The hyperfine ground state of a vacancy with 18 nuclei

A spin 1, S₁, has H = Σ A S₁·I (model values, MHz) with 3 × ¹¹B (I = 3/2, A = 15), 6 × ¹⁴N (I = 1, A = 6), 3 × ¹⁴N (I = 1, A = 2) and 6 × ¹⁴N (I = 1, A = −1). Bound the lowest energy E₀.

Bounds are rounded outwards (lower ones down, upper ones up), term by term in the sums for δ. Errors come from the printed bounds.

E₀ is at least the sum of the minima of H's parts, and for spins a ≤ b a dot product lies between −a(b+1) and ab. Nucleus by nucleus, E₀ ≥ −3×15×1×(3/2 + 1) − 6×6×1×(1 + 1) − 3×2×1×(1 + 1) − 6×1×1×1 = −202.5.

Call the groups' total spins S₂ to S₅. A star of bonds has no sign problem, so by Perron–Frobenius the ground state has each at its largest size, K = 3×3/2 = 9/2 for S₂, 6×1 = 6 for S₃, 3×1 = 3 for S₄ and 6×1 = 6 for S₅. Lieb–Mattis gives its total spin, S = |9/2 + 6 + 3 − 6 − 1| = 13/2. The collinear state gives E₀ ≤ −1×(15×9/2 + 6×6 + 2×3 + 1×6) = −115.5, and group by group E₀ ≥ −15×1×(9/2 + 1) − 6×1×(6 + 1) − 2×1×(3 + 1) − 1×1×6 = −138.5.

Slice the couplings into nested layers, each with one coupling to a sum of spins S(…):
  9 S₁·S₂ ≥ −9×1×(9/2 + 1) = −49.5
  4 S₁·S(2,3) ≥ −4×1×(21/2 + 1) = −46
  2 S₁·S(2,3,4) ≥ −2×1×(27/2 + 1) = −29
  −S₁·S₅ ≥ −1×1×6 = −6
So E₀ ≥ −130.5.

The negative couplings give at least −6, and the positive ones can be treated better. Split S₁ into 2 spins 1/2, and minimize each alone. For spin 1/2 and A > 0 the ground state has every group up and the central spin down, mixed with single flip-flops. Its energy is −ΣAK/2 − δ, where the secular equation reads δ = Σ A²K/(2ΣAK + 2δ − A). Here 2ΣAK = 219 and A²K = 15²×9/2 = 1012.5, 6²×6 = 216, 2²×3 = 12. The right side falls with δ, so upper and lower bounds alternate, starting from half the largest A:
  δ ≤ 7.5 gives δ ≥ 1012.5/219 + 216/228 + 12/232 ≥ 4.623 + 0.947 + 0.051 = 5.621
  δ ≥ 5.621 gives δ ≤ 1012.5/215.242 + 216/224.242 + 12/228.242 ≤ 4.705 + 0.964 + 0.053 = 5.722
  δ ≤ 5.722 gives δ ≥ 1012.5/215.444 + 216/224.444 + 12/228.444 ≥ 4.6995 + 0.9623 + 0.0525 = 5.7143
  δ ≥ 5.7143 gives δ ≤ 1012.5/215.4286 + 216/224.4286 + 12/228.4286 ≤ 4.7 + 0.9625 + 0.0526 = 5.7151
So E₀ ≥ −6 − 2×(219/4 + 5.7151) = −126.9302.

From above, couple spins of sizes a and b to c (a ⊗ b → c), step by step. In a coupled state Sᵢ acts as gᵢS(X) (projection theorem), with g = 1 at first. Joining X to Y adds the energy G times the product S(X)·S(Y), where G = Σ A gᵢgⱼ over the bonds between them:
  Align S(2,3) to 21/2: g = 3/7 for spin 9/2 and 4/7 for spin 6.
  S₁ with S(2,3), 1 ⊗ 21/2 → 19/2: product (99.75 − 2 − 120.75)/2 = −11.5, G = 15×(3/7) + 6×(4/7) = 69/7, energy −1587/14; g scales by (2 − 11.5)/99.75 = −2/21 and 23/21.
  S(1,2,3) with S₄, 19/2 ⊗ 3 → 25/2: product (168.75 − 99.75 − 12)/2 = 28.5, G = 2×(−2/21) = −4/21, energy −38/7; g scales by (99.75 + 28.5)/168.75 = 19/25 and 6/25.
  S(1,2,3,4) with S₅, 25/2 ⊗ 6 → 13/2: product (48.75 − 168.75 − 42)/2 = −81, G = −1×(−38/525) = 38/525, energy −1026/175.
So E₀ ≤ −1587/14 − 38/7 − 1026/175 < −124.64, with S = 13/2.

Diagonalizing 1360 states certifies −126.66 ≤ E₀ ≤ −126.65 MHz. Measured from the upper end, and relative to the 11.15 that it gains below the collinear state, the errors are 680% for nuclei, 106% for groups, 35% for layers, 2.5% for δ and 18% for the coupled state. At total Sᶻ = 13/2, ⟨Sᶻ⟩ ≈ −0.837 for S₁, 4.098 for S₂, 5.582 for S₃, 2.850 for S₄ and −5.193 for S₅.